Extended Bose–Hubbard model on the rectangular lattice at filling 1/2

Each site of the infinite rectangular lattice holds any number of bosons, n = b†b. A site has 2 horizontal bonds and 2 vertical bonds.
H = −Σ_horizontal K_ij − ½ Σ_vertical K_ij + 4 Σ_horizontal n_i n_j + 2 Σ_vertical n_i n_j + Σ u_i, with K_ij = b_i†b_j + h.c. and u = 5n(n − 1).
Bound e, the lowest energy per site at mean density ⟨n⟩ = 1/2.

Bounds and percentage ranges are rounded outwards (lower ends down, upper ends up). Gaps and other percentages come from the printed numbers.

Anderson's bound writes H as a sum of overlapping cluster Hamiltonians h, each at least its lowest level. Single bonds need no chemical potential here. Each h conserves N = Σ n, so small N can be diagonalized (levels at or near the minimum are rounded down, to certified floors). For the tail of large N, h is bounded by a sum of one-site floors, since ±K_ij ≤ n_i + n_j, and n_i n_j ≥ 0.
A horizontal bond has h = −K₁₂ + 4n₁n₂ + (1/3)(u₁ + u₂). On |1, 1⟩, |2, 0⟩ (symmetrized) it is [4, −2; −2, 10/3]. For N = 0…2 the lowest levels are 0, −1.0001, 1.639. For whole n the floor is (5/3)n² − (8/3)n ≥ 2n − 3 on each end, so h ≥ 2N − 6, which is at least 0 from N = 3 on.
A vertical bond has 1/2 times the h of a horizontal bond.
So e ≥ −1.0001 − 0.5001 ≥ −1.501.

Trial states bound e from above. The best Gutzwiller product of one-site states that was found has n = 1 on 1 of 2 sites, and n = 0 on 1 of 2 sites. On-site energy 0, neighbours' interaction 0 and hopping 0 give, allowing 0.001 for rounding errors, e ≤ 0.001. Products of clusters of 2 sites, holding 1/2 of the horizontal bonds, give −0.062. Those of 4 sites, holding 3/4 of the horizontal bonds, give −0.095.

In the table, a cluster's bonds first have equal weights within a class, each with its share of its ends. Then each u, n, K_ij and n_i n_j gets its own weight. The chemical potential is optimized for every entry. Sectors up to the listed N are certified one by one, on symmetric states, which hold the lowest level by Perron–Frobenius. A star is all the bonds at one site. A double star is a bond and every bond that touches it. 'With all neighbours' adds every adjacent site, and all bonds among them. An asterisk means that the tail's floor is reached, so a higher N could do better. Gaps from the reweighted bounds to −0.095 are relative to T = 0.194, the size of the hopping energy in the cluster product.
clusters | sites | N ≤ | states in the largest sector | e ≥ (equal) | e ≥ (reweighted) | gap | seconds
bonds | 2, 2 | 24 | 13 | −1.501 | −1.501 | 725% | 0.2
4-rings | 4 | 6 | 24 | −0.745 | −0.745 | 335% | 0.04
stars | 5 | 15 | 1200 | −0.314 | −0.312 | 112% | 1
two 4-rings on one bond | 6, 6 | 18 | 8536 | −0.513 | −0.357 | 135% | 6
double stars | 8, 8 | 17 | 58773 | −0.325* | −0.267* | 89% | 62
bonds with all neighbours | 8, 8 | 17 | 88605 | −0.400* | −0.263* | 87% | 91

For the bonds with all neighbours, leaving the weights of n, of u or of the bonds unoptimized gives −0.300, −0.288 or −0.387. With all weights free, also making equivalent sites agree on every P(n) up to n = 4 gives −0.261. Thus −0.261 ≤ e ≤ −0.095, and the Gutzwiller bound is too high by 49% to 136% of T.

With the hopping scaled by s, using reweighted stars:
s | e ≥ | Gutzwiller e ≤ | its largest |⟨b⟩|
1/4 | −0.019 | 0.001 | 0
1/2 | −0.076 | 0.001 | 0
3/4 | −0.173 | 0.001 | 0
5/4 | −0.514 | 0.001 | 0.07
3/2 | −0.831 (limited by the tail) | −0.114 | 0.70
2 | −1.522 | −0.756 | 0.67
As e is concave in s, the true hopping energy at s = 1 is at least (−1.522 + 0.095)/1 = −1.427 and at most (−0.095 + 0.019)/0.75 < −0.101.